Is there a complete gap above band 1 of a rectangular lattice with plane group p2mm?

An atom in the infinite continuum has H = −∇² + V with

V = −8 cos x cos y − 8 cos 2x cos y.

The coordinates are the phases bᵢ·r of the cell's reciprocal basis, so ∇² = ∂x² + 1.5∂y², with energies in units of ħ²b₁²/2m. Reciprocal vectors G = (h, j) have integer entries, and |G|² = h² + 1.5j². Bound Δ = min E₂(k) − max E₁(k), over the whole Brillouin zone of the primitive cell.

Bounds are rounded outwards (lower ones down, upper ones up), and squared distances are rounded up. Percentages and bounds on Δ come from the printed numbers, unless marked “before rounding” or “by slope”.

Term by term, V ≥ v = −(8×1 + 8×1) = −16.

Symmetry and time reversal leave 1/4 of the zone, a quadrilateral with corners Γ = (0, 0), X = (1/2, 0), Y = (0, 1/2) and S = (1/2, 1/2), where |k|² ≤ 5/8. Plane waves up to a cutoff give upper bounds. On the rest H(k) ≥ d(G) = (|G| − |k|max)² − 16. If every d exceeds −3.3, subtracting Σ V|G⟩⟨G|V/(d + 3.3) over them (Schur) gives a lower matrix, whose levels below −3.3 are lower bounds at every k. Where a coarse search puts the edges, the two matrices give:

G² up to | waves | least d | E₁ at S | E₂ at Y
4 | 11 | (√5.5 − 0.791)² − 16 ≈ −13.6 | ≤ −5.14, no lower bound | ≤ −1.89, no lower bound
9 | 23 | (√10 − 0.791)² − 16 ≈ −10.4 | ≤ −7.28, no lower bound | ≤ −2.82, no lower bound
17.5 | 51 | (√22 − 0.791)² − 16 ≈ −0.8 | [−9.99, −8.48] | [−4.59, −3.37]
38.5 | 103 | (√40 − 0.791)² − 16 ≈ 14.6 | [−8.660, −8.648] | [−3.41532, −3.41451]
70 | 181 | (√73 − 0.791)² − 16 ≈ 44.1 | [−8.65398, −8.65394] | [−3.41495, −3.41494]

With 181 waves, the symmetry points and corners show that Δ ≤ −3.41 + 8.66 = 5.25:

k | levels for V = 0 | E₁ | E₂
Γ | 0, 1 (×2) | [−8.66, −8.65] | [−3.41, −3.40]
X | 1/4 (×2) | [−8.66, −8.65] | [−3.41, −3.40]
Y | 3/8 (×2) | [−8.66, −8.65] | [−3.42, −3.41]
S | 5/8 (×4) | [−8.66, −8.65] | [−3.41, −3.40]

In between, use that H(k) − |k|² is affine in k. Cut the domain into six cells and freeze the lowest state of each centre. Its energy is at least E₁ and convex in k, so the corners prove E₁ ≤ −8.58:

corners | top Ritz value there
Γ, (0, 1/4), (1/4, 1/4) | −8.60, −8.63, −8.61
Γ, X, (1/4, 1/4) | −8.58, −8.58, −8.61
(0, 1/4), Y, (1/4, 1/4) | −8.63, −8.60, −8.61
(1/4, 1/4), Y, S | −8.61, −8.58, −8.58
(1/4, 1/4), X, (1/2, 1/4) | −8.61, −8.60, −8.63
(1/4, 1/4), (1/2, 1/4), S | −8.61, −8.63, −8.60

For E₂, cut the domain afresh, and in each cell add to the lower matrix a large multiple of the projector on the centre's lowest state. That has rank one, so the least eigenvalue μ is still at most E₂. For any point c, μ − |k − c|² is concave in k, so its least value at the corners bounds the whole cell. With rounded entries this gives E₂ ≥ −3.48:

corners | μ there | c | squared distance to c | least difference
Γ, (0, 1/4), (1/4, 1/4) | −3.41, −3.42, −3.41 | (0.11, 0.14) | 0.05, 0.04, 0.04 | −3.46
Γ, X, (1/4, 1/4) | −3.41, −3.41, −3.41 | (0.25, 0.04) | 0.07, 0.07, 0.07 | −3.48
(0, 1/4), Y, (1/4, 1/4) | −3.42, −3.42, −3.41 | (0.11, 0.38) | 0.04, 0.04, 0.05 | −3.46
(1/4, 1/4), Y, S | −3.41, −3.42, −3.41 | (0.24, 0.46) | 0.07, 0.06, 0.07 | −3.48
(1/4, 1/4), X, (1/2, 1/4) | −3.41, −3.41, −3.41 | (0.38, 0.12) | 0.05, 0.04, 0.04 | −3.46
(1/4, 1/4), (1/2, 1/4), S | −3.41, −3.41, −3.41 | (0.38, 0.38) | 0.05, 0.04, 0.04 | −3.46

Conversely, E₁ ≥ −8.65398 at Y and E₂ ≤ −3.41494 there too, so Δ ≤ 5.23904. The slack is the distance to that, as a share of its size. Now bisect the worst cell repeatedly, each half keeping its parent's bound if that is better. Here the corner values and distances aren't rounded. For comparison, the last column uses only that √(E + 16) has slope at most 1 in k, with at least as many cells.

cells | max E₁ ≤ | min E₂ ≥ | Δ ≥ | slack | time | Δ ≥, by slope
2 + 2 | −8.45 | −3.57 | 4.88 | 6.9% | 35 ms | −0.28
6 + 6 | −8.58 | −3.48 | 5.10 | 2.7% | 0.1 s | 1.86
24 + 24 | −8.635 | −3.428 | 5.207 | 0.61% | 0.6 s | 3.55
100 + 100 | −8.6493 | −3.4151 | 5.2342 | 0.092% | 2.6 s | 4.39
400 + 100 | −8.6528 | −3.4151 | 5.2377 | 0.026% | 4.7 s | 4.81
1600 + 100 | −8.65366 | −3.41509 | 5.23857 | 0.0090% | 12 s | 5.03

So 5.23857 ≤ Δ ≤ 5.23904, and the gap is complete. Before rounding, the cutoff's uncertainty in the two levels behind the upper bound makes up 5.8% of this interval. The cells that could still hold the edges are too spread out to locate them.

The same proof at other depths gives:

V scaled by | max E₁ | min E₂ | Δ
0.25 | [−0.69, −0.67] | [−0.12, −0.11] | [0.55, 0.58]
0.5 | [−3.01, −2.98] | [−0.98, −0.96] | [2.00, 2.05]
0.75 | [−5.73, −5.70] | [−2.12, −2.10] | [3.58, 3.63]
1 | [−8.65398, −8.65366] | [−3.41509, −3.41494] | [5.23857, 5.23904]